Closing an energy window from both sides: three C–H σ bonds of isopentane with its C5–H15, C5–H16 and C5–H17 bonds stretched to 1.50 Å

Isopentane (C₅H₁₂, SMILES CCC(C)C, with its heavy atoms numbered from the left), with its C5–H15, C5–H16 and C5–H17 bonds stretched from 1.09 to 1.50 Å. We keep 6 electrons in 6 localized RHF/6-31G* orbitals, and freeze the other 36. Filled in the mean field: 1 = σ(C5–H17), 2 = σ(C5–H15), 3 = σ(C5–H16). Empty: 4 = σ*(C5–H15), 5 = σ*(C5–H16), 6 = σ*(C5–H17).

H = Σ h_pq E_pq + ½ Σ (pq|rs)(E_pq E_rs − δ_qr E_ps), where E_pq = a_p†a_q + b_p†b_q, and a and b annihilate up and down electrons. Our bounds are for this finite model, defined by these rounded integrals, with h_pq = h_qp, (pq|rs) = (qp|rs) = (rs|pq) and all others zero. Repulsion integrals under 15 were replaced by their mean field. All energies are in millihartree.
h11 = −2414, h22 = −2414, h33 = −2414, h44 = −1977, h55 = −1978, h66 = −1978, h12 = −112, h13 = −111, h14 = −43, h15 = −43, h16 = −347, h23 = −112, h24 = −346, h25 = −43, h26 = −43, h34 = −43, h35 = −347, h36 = −43, h45 = 12, h46 = 12, h56 = 14
(11|11) = 567, (11|22) = 332, (11|33) = 332, (11|44) = 350, (11|55) = 350, (11|66) = 548, (22|22) = 566, (22|33) = 332, (22|44) = 547, (22|55) = 350, (22|66) = 350, (33|33) = 567, (33|44) = 350, (33|55) = 548, (33|66) = 350, (44|44) = 570, (44|55) = 373, (44|66) = 373, (55|55) = 571, (55|66) = 374, (66|66) = 571
(14|14) = 17, (15|15) = 17, (16|16) = 161, (24|24) = 160, (25|25) = 17, (26|26) = 17, (34|34) = 17, (35|35) = 161, (36|36) = 17, (45|45) = 20, (46|46) = 20, (56|56) = 20
(11|12) = 18, (11|13) = 18, (11|24) = 86, (11|26) = 29, (11|35) = 87, (11|36) = 29, (11|45) = −21, (22|12) = 18, (22|14) = 29, (22|16) = 87, (22|23) = 18, (22|34) = 29, (22|35) = 87, (22|56) = −21, (33|13) = 18, (33|15) = 29, (33|16) = 87, (33|23) = 18, (33|24) = 86, (33|25) = 29, (33|46) = −21, (44|14) = 23, (44|16) = 101, (44|34) = 23, (44|35) = 101, (44|56) = −18, (55|15) = 23, (55|16) = 101, (55|24) = 101, (55|25) = 23, (55|46) = −18, (66|24) = 101, (66|26) = 23, (66|35) = 101, (66|36) = 23, (66|45) = −18
(12|16) = 15, (12|24) = 15, (13|16) = 15, (13|35) = 15, (14|46) = 15, (15|56) = 15, (16|24) = 45, (16|35) = 45, (23|24) = 15, (23|35) = 15, (24|35) = 45, (25|45) = 15, (26|46) = 15, (34|45) = 15, (36|56) = 15

We want a narrow window on the energy E of the lowest singlet. Is the lower bound or the trial state more at fault? The variational 2-RDM (two-electron reduced density matrix) lower bound, or bootstrap, is a semidefinite program. Its unknowns are the one- and two-body moments (expectation values), and it minimizes ⟨H⟩ under conditions that the true state meets. The moments that it finds, the minimizer, need not be those of any state. They can be taken real, and averaged over spin rotations. We start with the sum rules ⟨N⟩ = 6, ⟨E_pq N⟩ = 6⟨E_pq⟩ and ⟨S²⟩ = 0, and with ⟨O†O⟩ ≥ 0 for every O that removes two electrons (the P condition), adds two (Q) or moves one (G). At each step we try further conditions, going on to larger ones, up to a limit, if none gains much. We shortlist them by their results, and from that list keep the cheapest that gains at least nine tenths as much as the best. We then try some larger trial states, and take the smallest that would gain more than that condition did. As if full CI were out of reach, we allow at most 148 coefficients.

For orbital 1, say, α1 = a1†a1, β1 = b1†b1, α1′ = 1 − α1, n1 = E11, m1 = 2 − n1, S1 is its spin, and z1 and d1 project on zero and double occupation. A configuration lists the number of electrons in each orbital. The upper bound comes from a cheap configuration-interaction (CI) trial state, here CI in the configurations 222000, 220020, 022002, 202200, 211110 and 112101, at −8880.493. Its main configurations, with their weights rounded down, are 222000 93.3%, 220020 2.1%, 022002 2.1%, 202200 2.0%, 211110 0.18%, 112101 0.18%. We start from the minimizer's likeliest configuration, and add others, now and later, in order of their gains in perturbation theory. Numbers are computed in floating point unless they are called proved. Proved bounds are rounded outwards. Unproved energies and gains can be off by 1 in their last digit, as we round them so that they add up. Working uses the printed numbers, an expectation value given without working uses the unrounded moments, and a 0 may be a small number rounded.

Step 1. P, Q and G give −8895.163, which leaves a gap of 14.670. We show a few of the moments, rounded, in units of 10⁻⁴. We mostly pick ones that differ a lot from the trial state's, or that a test below depends on.
moment | meaning | trial state | minimizer
m2 | holes in σ(C5–H15) | 440 | 612
m1n5 | holes in σ(C5–H17) times electrons in σ*(C5–H16) | 0 | 203
m3n5 | holes in σ(C5–H16) times electrons in σ*(C5–H16) | 881 | 1182
m3n6 | holes in σ(C5–H16) times electrons in σ*(C5–H17) | 0 | 203
E32² | a pair from σ(C5–H15) to σ(C5–H16) | 0 | 243
E42² | a pair from σ(C5–H15) to σ*(C5–H15) | −2741 | −3173
E61E53 | electrons from σ(C5–H17) to σ*(C5–H17) and from σ(C5–H16) to σ*(C5–H16) | 0 | −1008
Against the trial state, the minimizer changes the terms of H that move no electrons by +25.59. Among the others, it saves most on moving two electrons from σ(C5–H17) and σ(C5–H16) to σ*(C5–H16) and σ*(C5–H17) (−9.08), then a pair from σ(C5–H15) to σ*(C5–H15) (−6.90), then a pair from σ(C5–H17) to σ*(C5–H17) (−5.75).
With K = n4 + n5 + n6 electrons excited, ⟨K(K − 1)⟩/⟨K⟩ would be 1 for double excitations alone. It is 1.00 in the trial state and 1.57 in the minimizer, whose excitations come in larger bunches.

Erdahl's T1 condition is ⟨O†O + OO†⟩ ≥ 0 for any sum O of products of three annihilators. The three-body terms cancel. T2 is like T1, but for products of a creator followed by two annihilators. The negative eigenvalues of the whole T1 matrix, over spin orbitals, add up to −1613 in those units, with most weight on products of the orbitals 126 (5%), 235 (5%), 135 (5%) and 136 (5%). Those of T2 add up to −8955, led by 1†35 (3%), 3†16 (3%), 1†24 (3%) and 3†24 (3%).

To find the numbered tests, we scan thousands of simple inequalities at the minimizer, and pick a few that it breaks, favouring short ones with a large estimated gain.

(1) This tests the amplitude for moving a pair from σ(C5–H15) to σ(C5–H16) with the T2 operators u = b2†a3a5, v = b5†a4a5 and w = b3†a2a5, writing (u,v) for ⟨u†v + vu†⟩.
(u,u) = ⟨β2′α3α5 + β2α3′α5′⟩ = ⟨½ m3 − ¼ m2m3 + ¼ m2n5 − ¼ m3n5 + ⅓ S2·S3 + ⅓ S2·S5 + ⅓ S3·S5⟩ = ½(619) − ¼(194) + ¼(203) − ¼(1182) + ⅓(3) + ⅓(−8) + ⅓(−19) = 8.25
(v,v) = ⟨α4α5β5′ + α4′α5′β5⟩ = ⟨½ n5 − d5 + ⅔ S4·S5⟩ = ½(619) − 295 + ⅔(7) ≈ 19.2
(w,w) = ⟨α2β3′α5 + α2′β3α5′⟩ = ⟨½ m2 − ¼ m2m3 − ¼ m2n5 + ¼ m3n5 + ⅓ S2·S3 + ⅓ S2·S5 + ⅓ S3·S5⟩ = ½(612) − ¼(194) − ¼(203) + ¼(1182) + ⅓(3) + ⅓(−8) + ⅓(−19) ≈ 494
(u,v) = ⟨−a3†b5†b2a4⟩ = ⟨−⅙ E32E54 − ⅓ E52E34⟩ = −⅙(−1) − ⅓(−16) = 5.5
(u,w) = ⟨−a3†b3†b2a2⟩ = ⟨−½ E32²⟩ = −½(243) = −121.5
(v,w) = ⟨−a2†b5†b3a4⟩ = ⟨−⅙ E23E54 − ⅓ E53E24⟩ = −⅙(−115) − ⅓(364) ≈ −102
For O = 3u + 2v + w, (O,O) = 9(8.25) + 4(19.2) + 494 + 12(5.5) + 6(−121.5) + 4(−102) ≈ −426, which is impossible. The trial state gives 216.

(2) This tests the amplitude for moving a pair from σ(C5–H17) to σ(C5–H16) with the T1 operators u = a3b3a5, v = a1b1a5 and w = a2b2a5.
(u,u) = ⟨α3β3α5 + α3′β3′α5′⟩ = ⟨½ n5 + z3 − ½ m3n5⟩ = ½(619) + 290 − ½(1182) = 8.5
(v,v) = ⟨α1β1α5 + α1′β1′α5′⟩ = ⟨½ n5 + z1 − ½ m1n5⟩ = ½(619) + 290 − ½(203) = 498
(w,w) = ⟨α2β2α5 + α2′β2′α5′⟩ = ⟨½ n5 + z2 − ½ m2n5⟩ = ½(619) + 287 − ½(203) = 495
(u,v) = ⟨a3†b3†b1a1⟩ = ⟨½ E31²⟩ = ½(243) = 121.5
(u,w) = ⟨a3†b3†b2a2⟩ = ⟨½ E32²⟩ = ½(243) = 121.5
(v,w) = ⟨a2†b2†b1a1⟩ = ⟨½ E21²⟩ = ½(243) = 121.5
For O = 7u − v − w, (O,O) = 49(8.5) + 498 + 495 − 14(121.5) − 14(121.5) + 2(121.5) = −1749.5, which is impossible. The trial state gives 858. Mixing in 1749.5/2607.5 ≈ 67% of the trial state would repair it, so alone it can close at most that much of the gap.

T2′ extends T2 by letting each of its two squares add its own single annihilators, on any of the same orbitals, to O. Braces limit O to some orbitals. Three sets in braces give the orbitals for each of O's three factors. We can ask that a few orbitals have a positive reduced density matrix, with only the electron numbers and spins that the other orbitals can complete. Its higher moments are new unknowns, shared with any other condition on those orbitals.
A condition's cost is its number of Lagrange multipliers: one for an equation or inequality, and r(r + 1)/2 for each spin block with r rows, which makes 2034 for P, Q and G. Its least eigenvalue is that of its matrix at the current minimizer, in the moments' units, with a row for each distinct product of operators. Its gain is the rise in the bound when we add it and solve again. A density matrix has a row for each allowed state. Higher moments are chosen to make the least eigenvalue as large as possible, even where kept conditions share them.
To search for good orbitals for a type of condition, we estimate the gains of many choices, solve with up to three of the most promising, and list the best. Other candidates may just take the orbitals of a numbered test. In all we solve with 13 conditions, and list 7.
condition | cost | least eigenvalue | gain
(2) alone | 1 | – | 0.609
(2) with any coefficients | 6 | −37 | 0.624
T1 on {1,3,5} | 37 | −21 | 0.285
T2′ on {2,3,4}†{4}{2,3} | 192 | −26 | 0.228
density matrices of {1,3,5} and {1,5,6} | 210 | −3.0 | 0.648
T2 on {2,3,5}†{5}{2,3,4} | 216 | −35 | 0.397
T2 on {1,3,5,6}†{6}{1,3,6} | 246 | −35 | 0.361
We keep (2) alone, and the gap falls to 14.061.

We can also lower the upper bound. The trial state has 8 coefficients, one for each spin-adapted configuration, and we try some with more.
trial state | coefficients | fall in energy
the same CI with 121011, 200220 and 002202 added | 12 | 4.624
the same CI with 121011, 200220, 002202, 020022, 121020, 121002, 211020 and 112002 added | 17 | 7.215
multireference CISD (up to two electrons moved from 222000, 220020 or 022002) | 112 | 9.715
CISDT (up to three electrons moved from 222000) | 120 | 5.160
We move to the same CI with 121011, 200220 and 002202 added, at −8885.117, and the gap falls to 9.437.

Step 2.
moment | meaning | trial state | minimizer
m1 | holes in σ(C5–H17) | 474 | 622
m1n6 | holes in σ(C5–H17) times electrons in σ*(C5–H17) | 916 | 1177
n4n6 | electrons in σ*(C5–H15) times electrons in σ*(C5–H17) | 42 | 229
E61² | a pair from σ(C5–H17) to σ*(C5–H17) | −2897 | −3198
E64² | a pair from σ*(C5–H15) to σ*(C5–H17) | 0 | 266
⟨K(K − 1)⟩/⟨K⟩ is 1.44, against 1.07 in the trial state.

The negative eigenvalues of T1 add up to −1459, led by 126 (9%), 124 (9%), 345 (9%) and 356 (9%). Those of T2 add up to −6878, led by 4†16 (5%), 6†24 (5%), 2†16 (3%) and 1†24 (3%).

(3) This tests the amplitude for moving a pair from σ(C5–H17) to σ(C5–H15) with the T1 operators u = a1b1a6, v = a2b2a6 and w = a3b3a6.
(u,u) = ⟨α1β1α6 + α1′β1′α6′⟩ = ⟨½ n6 + z1 − ½ m1n6⟩ = ½(618) + 287 − ½(1177) = 7.5
(v,v) = ⟨α2β2α6 + α2′β2′α6′⟩ = ⟨½ n6 + z2 − ½ m2n6⟩ = ½(618) + 284 − ½(212) = 487
(w,w) = ⟨α3β3α6 + α3′β3′α6′⟩ = ⟨½ n6 + z3 − ½ m3n6⟩ = ½(618) + 284 − ½(166) = 510
(u,v) = ⟨a2†b2†b1a1⟩ = ⟨½ E21²⟩ = ½(250) = 125
(u,w) = ⟨a3†b3†b1a1⟩ = ⟨½ E31²⟩ = ½(158) = 79
(v,w) = ⟨a3†b3†b2a2⟩ = ⟨½ E32²⟩ = ½(160) = 80
For O = 11u − 2v − w, (O,O) = 121(7.5) + 4(487) + 510 − 44(125) − 22(79) + 4(80) = −3552.5, which is impossible. The trial state gives 2252. So alone it can close at most 3552.5/5804.5 ≈ 61% of the gap.

(4) This tests the amplitude for moving a pair from σ*(C5–H15) to σ*(C5–H17) with the T2 operators u = a6†a2a4 and v = b4†a2b6.
(u,u) = ⟨α2α4α6′ + α2′α4′α6⟩ = ⟨½ n4 − ¼ m2n4 + ¼ m2n6 − ¼ n4n6 + ⅓ S2·S4 − ⅓ S2·S6 − ⅓ S4·S6⟩ = ½(611) − ¼(1163) + ¼(212) − ¼(229) + ⅓(−21) − ⅓(−5) − ⅓(5) = 3.5
(v,v) = ⟨α2β4′β6 + α2′β4β6′⟩ = ⟨½ n6 + ¼ m2n4 − ¼ m2n6 − ¼ n4n6 + ⅓ S2·S4 − ⅓ S2·S6 − ⅓ S4·S6⟩ = ½(618) + ¼(1163) − ¼(212) − ¼(229) + ⅓(−21) − ⅓(−5) − ⅓(5) = 482.5
(u,v) = ⟨a6†b6†b4a4⟩ = ⟨½ E64²⟩ = ½(266) = 133
For O = 4u − v, (O,O) = 16(3.5) + 482.5 − 8(133) = −525.5, which is impossible. The trial state gives 451. So alone it can close at most 525.5/976.5 ≈ 54% of the gap.

Doublet or quartet limits O to that spin.
We solve with 17 conditions, and list 9.
condition | cost | least eigenvalue | gain
(4) alone | 1 | – | 0.130
(3) alone | 1 | – | 0.371
(3) with any coefficients | 6 | −29 | 0.384
T1 on {1,2,6} | 37 | −24 | 0.348
T2′ on {4,6}†{2}{4,6} | 115 | −32 | 0.151
(4) for every choice of orbitals | 120 | – | 0.187
density matrices of {1,3,5} and {1,5,6} | 210 | −1.6 | 0.242
quartet T2 on {1,2,4,6} | 300 | −45 | 0.828
doublet T2 on {1,2,4,6}†{2,4}{4,6} | 406 | −41 | 0.245
We keep quartet T2 on {1,2,4,6}, and the gap falls to 8.609.

trial state | coefficients | fall in energy
the same CI with 020022, 211200 and 112200 added | 15 | 1.942
CI with no singly occupied orbital (DOCI) | 20 | −5.363
the same CI with 020022, 211200, 112200, 211020, 112002, 121020, 121002, 110121 and 011112 added | 23 | 3.657
CISD (up to two electrons moved from 222000) | 55 | 0.399
We move to the same CI with 020022, 211200 and 112200 added, at −8887.059, and the gap falls to 6.667.

Step 3.
moment | meaning | trial state | minimizer
m3 | holes in σ(C5–H16) | 511 | 622
n5 | electrons in σ*(C5–H16) | 508 | 624
m2n4 | holes in σ(C5–H15) times electrons in σ*(C5–H15) | 1034 | 1125
m3n5 | holes in σ(C5–H16) times electrons in σ*(C5–H16) | 983 | 1163
E61² | a pair from σ(C5–H17) to σ*(C5–H17) | −3034 | −3192
Against the trial state, the minimizer changes the terms of H that move no electrons by +14.09. Among the others, it saves most on moving a pair from σ(C5–H17) to σ*(C5–H17) (−2.54), then a pair from σ(C5–H16) to σ*(C5–H16) (−2.51), then an electron from σ(C5–H17) to σ(C5–H16) (−2.18).

The negative eigenvalues of T1 add up to −982, led by 156 (9%), 245 (9%), 234 (9%) and 136 (9%). Those of T2 add up to −4012, led by 5†24 (4%), 5†16 (4%), 3†16 (3%) and 3†24 (3%).

(5) This tests the amplitude for moving a pair from σ(C5–H17) to σ(C5–H16) with the T2 operators u = b1†a3a5, v = b5†a3a5 and w = b3†a1a5.
(u,u) = ⟨β1′α3α5 + β1α3′α5′⟩ = ⟨½ m3 − ¼ m1m3 + ¼ m1n5 − ¼ m3n5 + ⅓ S1·S3 + ⅓ S1·S5 + ⅓ S3·S5⟩ = 11
(v,v) = ⟨α3α5β5′ + α3′α5′β5⟩ = ⟨½ n5 − d5 + ⅔ S3·S5⟩ = 15
(w,w) = ⟨α1β3′α5 + α1′β3α5′⟩ = ⟨½ m1 − ¼ m1m3 − ¼ m1n5 + ¼ m3n5 + ⅓ S1·S3 + ⅓ S1·S5 + ⅓ S3·S5⟩ = 521
(u,v) = ⟨b5†b1α3′ − b5†b1α5⟩ = ⟨−½ E51n5 + ⅓ E51m3 − ⅙ E53E31⟩ = 8
(u,w) = ⟨−a3†b3†b1a1⟩ = ⟨−½ E31²⟩ = −73
(v,w) = ⟨−a1†b5†b3a3⟩ = ⟨−½ E13E53⟩ = 21
For O = 6u − 3v + w, (O,O) = 36(11) + 9(15) + 521 − 36(8) + 12(−73) − 6(21) = −238, which is impossible. The trial state gives 525.

(6) This tests the amplitude for moving a pair from σ(C5–H15) to σ(C5–H16) with the T1 operators u = a2b2a4, v = a1b1a4 and w = a3b3a4.
(u,u) = ⟨α2β2α4 + α2′β2′α4′⟩ = ⟨½ n4 + z2 − ½ m2n4⟩ = ½(601) + 272 − ½(1125) = 10
(v,v) = ⟨α1β1α4 + α1′β1′α4′⟩ = ⟨½ n4 + z1 − ½ m1n4⟩ = ½(601) + 275 − ½(89) = 531
(w,w) = ⟨α3β3α4 + α3′β3′α4′⟩ = ⟨½ n4 + z3 − ½ m3n4⟩ = ½(601) + 288 − ½(143) = 517
(u,v) = ⟨a2†b2†b1a1⟩ = ⟨½ E21²⟩ = ½(133) = 66.5
(u,w) = ⟨a3†b3†b2a2⟩ = ⟨½ E32²⟩ = ½(149) = 74.5
(v,w) = ⟨a3†b3†b1a1⟩ = ⟨½ E31²⟩ = ½(147) = 73.5
For O = 9u − v − w, (O,O) = 81(10) + 531 + 517 − 18(66.5) − 18(74.5) + 2(73.5) = −533, which is impossible. The trial state gives 966.

We solve with 15 conditions, and list 8.
condition | cost | least eigenvalue | gain
(6) with any coefficients | 6 | −6.7 | 0.052
(3) with any coefficients | 6 | −6.6 | 0.053
T1 on {1,2,3,4} | 220 | −10 | 0.203
doublet T2 on {2,4,5,6}†{6}{1,2,3} | 300 | −8.2 | 0.054
T2 on {1,3,5} | 423 | −10 | 0.059
T1 on {1,2,3,4,5} | 875 | −34 | 1.037
T2′ on {2,3,5}†{2,3}{3,4,5} | 981 | −17 | 0.206
T2 on {2,3,4,5,6}†{2,3}{4,5} | 1030 | −19 | 0.274
We keep T1 on {1,2,3,4,5}, and the gap falls to 5.630.

trial state | coefficients | fall in energy
the same CI with 121020 and 121002 added | 17 | 0.674
the same CI with 121020, 121002, 211020 and 112002 added | 19 | 1.275
the same CI with 121020, 121002, 211020, 112002, 101211, 110121, 011112, 220200 and 022200 added | 27 | 2.245
multireference CISD (up to two electrons moved from 222000 or 202200) | 85 | 1.450
We move to the same CI with 121020, 121002, 211020 and 112002 added, at −8888.334, and the gap falls to 4.355.

Step 4.
moment | meaning | trial state | minimizer
d5 | σ*(C5–H16) doubly occupied | 256 | 277
d6 | σ*(C5–H17) doubly occupied | 256 | 280
m1n5 | holes in σ(C5–H17) times electrons in σ*(C5–H16) | 49 | 156
m3n6 | holes in σ(C5–H16) times electrons in σ*(C5–H17) | 49 | 167
E51E63 | electrons from σ(C5–H17) to σ*(C5–H16) and from σ(C5–H16) to σ*(C5–H17) | 408 | 661
⟨K(K − 1)⟩/⟨K⟩ is 1.28, against 1.10 in the trial state.

The negative eigenvalues of T1 add up to −531, led by 136 (13%), 135 (11%), 356 (10%) and 245 (9%). Those of T2 add up to −2062, led by 5†16 (5%), 6†35 (5%), 1†35 (4%) and 6†16 (4%).

(7) This tests the amplitude for moving two electrons from σ(C5–H17) and σ*(C5–H16) to σ(C5–H16) and σ*(C5–H17) with the T2 operators u = b5†a5a6, v = b6†a1a6 and w = b3†a1a5.
(u,u) = ⟨α5β5′α6 + α5′β5α6′⟩ = ⟨½ n5 − d5 + ⅔ S5·S6⟩ = ½(602) − 277 + ⅔(−9) = 18
(v,v) = ⟨α1α6β6′ + α1′α6′β6⟩ = ⟨½ n6 − d6 + ⅔ S1·S6⟩ = ½(602) − 280 + ⅔(−26) ≈ 3.7
(w,w) = ⟨α1β3′α5 + α1′β3α5′⟩ = ⟨½ m1 − ¼ m1m3 − ¼ m1n5 + ¼ m3n5 + ⅓ S1·S3 + ⅓ S1·S5 + ⅓ S3·S5⟩ = ½(601) − ¼(153) − ¼(156) + ¼(1128) + ⅓(−11) + ⅓(4) + ⅓(−28) ≈ 494
(u,v) = ⟨−a5†b6†b5a1⟩ = ⟨−⅙ E61n5 − ⅓ E51E65⟩ = −⅙(−20) − ⅓(−27) ≈ 12.3
(u,w) = ⟨a6†b3†b5a1⟩ = ⟨⅙ E31E65 + ⅓ E61E35⟩ = ⅙(−119) + ⅓(357) ≈ 99
(v,w) = ⟨−a5†b6†b3a6⟩ = ⟨−⅙ E53n6 − ⅓ E63E56⟩ = −⅙(−24) − ⅓(−14) ≈ 8.7
For O = 6u − 5v − w, (O,O) = 36(18) + 25(3.7) + 494 − 60(12.3) − 12(99) + 10(8.7) = −604.5, which is impossible. The trial state gives 239. So alone it can close at most 604.5/843.5 ≈ 72% of the gap.

We solve with 12 conditions, and list 7.
condition | cost | least eigenvalue | gain
(7) alone | 1 | – | 0.046
T1 on {1,3,5,6} | 220 | −30 | 0.312
T2 on {3,5,6}†{1,5}{3,6} | 378 | −19 | 0.193
density matrices of {1,3,5}, {1,3,6}, {1,5,6} and {3,5,6} | 420 | −1.3 | 0.298
density matrix of {1,3,5,6} | 860 | −1.1 | 0.571
T2′ on {1,3,5,6}†{1,3}{5,6} | 956 | −29 | 0.301
T2 on {2,3,4,5,6}†{2,3}{4,5} | 1030 | −12 | 0.049
We keep the density matrix of {1,3,5,6}, and the gap falls to 3.784.

trial state | coefficients | fall in energy
the same CI with 110121 and 011112 added | 23 | 0.440
multireference CISD (up to two electrons moved from 222000 or 220020) | 85 | 0.196
CI with at most two singly occupied orbitals | 110 | −5.245
multireference CISD (up to two electrons moved from 222000, 220020 or 022002) | 112 | 1.874
We move to multireference CISD (up to two electrons moved from 222000, 220020 or 022002), at −8890.208, and the gap falls to 1.910.

Step 5.
moment | meaning | trial state | minimizer
m2 | holes in σ(C5–H15) | 552 | 587
n4 | electrons in σ*(C5–H15) | 552 | 584
n6 | electrons in σ*(C5–H17) | 565 | 596
E42² | a pair from σ(C5–H15) to σ*(C5–H15) | −3091 | −3155
E61E53 | electrons from σ(C5–H17) to σ*(C5–H17) and from σ(C5–H16) to σ*(C5–H16) | −810 | −959
Against the trial state, the minimizer changes the terms of H that move no electrons by +4.62. Among the others, it saves most on moving two electrons from σ(C5–H17) and σ(C5–H16) to σ*(C5–H16) and σ*(C5–H17) (−1.34), then a pair from σ(C5–H15) to σ*(C5–H15) (−1.02), then two electrons from σ(C5–H17) and σ(C5–H15) to σ*(C5–H15) and σ*(C5–H17) (−1.01).

The negative eigenvalues of T1 add up to −232, led by 124 (9%), 126 (9%), 356 (8%) and 136 (8%). Those of T2 add up to −863, led by 6†24 (5%), 2†16 (4%), 3†16 (4%) and 1†16 (4%).

We solve with 12 conditions, and list 7.
condition | cost | least eigenvalue | gain
T1 on {1,3,5,6} | 220 | 1.6 | 0.000
quartet T2 on {1,2,3,4} | 300 | −1.6 | 0.014
density matrices of {1,2,3}, {1,2,4} and {1,2,5} | 315 | 0 | 0.000
T2 on {1,2,3,4,5,6}†{4}{1,2,3,5} | 1476 | −5.3 | 0.057
density matrices of {1,2,3,4} and {1,2,4,6} | 1720 | −0.21 | 0.321
all of T1 | 2695 | −15 | 0.483
T2 on {1,2,4,5,6}†{4,6}{1,2,3,4,6} | 3870 | −8.1 | 0.209
The last addition has cut the gain of T1 on {1,3,5,6} from 0.312 to 0.000. We keep all of T1, and the gap falls to 1.427.

trial state | coefficients | fall in energy
the same CI with 101211, 000222, 101220 and 101202 added | 117 | 0.313
the same CI with 101211, 000222, 101220, 101202, 111111, 002220, 200202, 201210 and 102201 added | 126 | 0.343
The condition gained more, so the trial state stays.

Step 6.
moment | meaning | trial state | minimizer
m2 | holes in σ(C5–H15) | 552 | 577
m3 | holes in σ(C5–H16) | 565 | 584
n4 | electrons in σ*(C5–H15) | 552 | 577
E61E42 | electrons from σ(C5–H17) to σ*(C5–H17) and from σ(C5–H15) to σ*(C5–H15) | −844 | −953
E61E53 | electrons from σ(C5–H17) to σ*(C5–H17) and from σ(C5–H16) to σ*(C5–H16) | −810 | −959

The whole T1 matrix has hardly any negative part. The negative eigenvalues of T2 add up to −176, led by 4†24 (9%), 5†35 (9%), 6†16 (9%) and 2†24 (8%).

We solve with 13 conditions, and list 8.
condition | cost | least eigenvalue | gain
density matrix of {1,2,3,6} | 860 | −0.06 | 0.023
T1 on {1,2,3,4,6} | 875 | 0.41 | 0.000
density matrices of {1,2,3,4} and {1,2,4,6} | 1720 | −0.06 | 0.041
quartet T2 | 4095 | −1.4 | 0.074
T2 on {2,3,4,5,6}†{1,2,3}{4,5,6} | 5130 | −4.7 | 0.130
doublet T2 on {1,2,3,4,5,6}†{1,2,6}{3,4,6} | 5253 | −4.7 | 0.079
T2 on {1,3,4,5,6}†{4,5,6}{1,2,3,5,6} | 10345 | −6.1 | 0.257
doublet T2 on {1,2,3,4,5,6}†{1,4,5,6}{2,3,5,6} | 14196 | −6.6 | 0.310
We keep doublet T2 on {1,2,3,4,5,6}†{1,4,5,6}{2,3,5,6}, and the gap falls to 1.117.

trial state | coefficients | fall in energy
the same CI with 101211, 000222, 101220 and 101202 added | 117 | 0.313
the same CI with 101211, 000222, 101220, 101202, 111111, 002220, 200202, 201210 and 102201 added | 126 | 0.343
We move to the same CI with 101211, 000222, 101220 and 101202 added, at −8890.521, and the gap falls to 0.804.

We stop here, as the conditions have grown too costly.

These six additions cost 18927. Leaving out each addition in turn would lose 0.000, 0.000, 0.000, 0.002, 0.201 and 0.310. So T1 on {1,2,3,4,5}, for one, could now be dropped. For comparison, with the last trial state, P, Q and G would leave 1.136 with all of T1 at a cost of 2695, or 0.214 with all of T2′ at a cost of 30201.

For the conditions that we kept, the Lagrange multipliers write H as a constant plus terms with nonnegative expectation values (a sum-of-squares certificate, too long to print). Rounding them and the trial state, checking in exact arithmetic and rounding the result outwards proves −8891.326 ≤ E ≤ −8890.520.
Evaluating the certificate in the trial state shows where the remaining gap is, rounded so as to add up: 0.006 in P, 0.051 in Q, 0.370 in G, 0.012 in the density matrix of {1,3,5,6}, 0.107 in all of T1 and 0.258 in doublet T2 on {1,2,3,4,5,6}†{1,4,5,6}{2,3,5,6}. The other conditions have under 0.001 each. Full CI, which is affordable here, gives −8890.584, so 0.063 of the gap is the trial state's own error.